2 + 3 unequal charges on the sphere S² with the Coulomb repulsion 1/r

5 classical particles lie on the unit sphere in ℝ³: 2 of kind A with charge q = 1 and 3 of kind B with charge q = 3. A pair at chord distance r has the energy qq′ times 1/r. Enclose the lowest total energy E₀.

Bounds are rounded outwards (lower ones down, upper ones up). Gaps come from the printed bounds.

With t = x·y = 1 − r²/2, two unit charges have f(t) = 1/(2 − 2t)^(1/2). The zonal polynomials of S² are P₁ = t, P₂ = (3t² − 1)/2, P₃ = (5t³ − 3t)/2, P₄ = (35t⁴ − 30t² + 3)/8, … By the addition theorem, Σ_ij z_i z_j P_k(t_ij) ≥ 0 for any weights z.

First take z = q. Then any h = Σ c_k P_k ≤ f with c₁, c₂, … ≥ 0 gives E₀ ≥ [121c₀ − 29h(1)]/2, as Σq = 11 and Σq² = 29. That is the Delsarte–Yudin problem for M = 121/29 ≈ 4.172 equal particles. If their low multipoles vanished, a particle's partners would have Σ t^j = M⟨t^j⟩ − 1, with the uniform average ⟨t^j⟩, that is −1, 0.3908, −1, … The best h of degree m touches f at the nodes t of their Gauss or Radau rule, with weights w, and proves 14.5 Σ w f. The table uses the unrounded t and w.
m | t (w) | f(t) | lower bound
1 | −0.315 (3.17) | 0.6166 | 28.362
2 | −1 (0.15), −0.280 (3.02) | 0.5000, 0.6249 | 28.467

A single h touches f at the same t for all pairs, whatever their charges. Instead give pairs of the kinds a and b their own h_ab = c_ab + Σ G_k[a, b] P_k ≤ f. If the matrices G_k are positive semidefinite, each multipole term T_k = ½ Σ_ij q_i q_j G_k[a_i, a_j] P_k(t_ij) is nonnegative, and E is a constant plus Σ_pairs qq′(f − h_ab) + Σ T_k. A certificate of degree 2, checked in interval arithmetic, is
h_AA = 0.773 + 0.489 P₁ + 0.215 P₂
h_AB = 0.7551 + 0.354 P₁ + 0.096 P₂
h_BB = 0.7112 + 0.257 P₁ + 0.043 P₂
The G_k pass an exact positivity test, with determinants 0.00036, 2.9×10⁻⁵. The constant is qq′c_ab for each pair, less ½q² Σ_k G_k[a, a] for each particle:
E₀ ≥ 1 × 0.773 + 18 × 0.7551 + 27 × 0.7112 − 1 × 0.704 − 13.5 × 0.3 = 28.8132.

Semidefinite programs give the best certificates. The middle columns are the dual optimum's nearest shell with at least 0.05 partners, as t (partners), and are uncertified.
degree | A around A | A around B | B around B | lower bound | seconds
1 | 0.057 (1) | −0.16 (2) | −0.427 (2) | 28.526 | 0.07
2 | −1 (1) | 0 (2) | −0.5 (2) | 28.81637 | 0.1

The best of 800 numerical descents (point group D3h) has its nearest pairs in these ranges (up to four in a row).
pairs | t (partners) | energy of all such pairs
A around A | −1 (1) | 0.50000
A around B | 0 (2) | 12.72792
B around B | −0.5 (2) | 15.58846
So 28.81637 ≤ E₀ ≤ 28.81638. Relative to the correlation energy (the 17.18 saved over random positions), the gap is 2.0% with a single h of degree 2, and with matrices 1.7% at degree 1 and under 0.0001% at 2.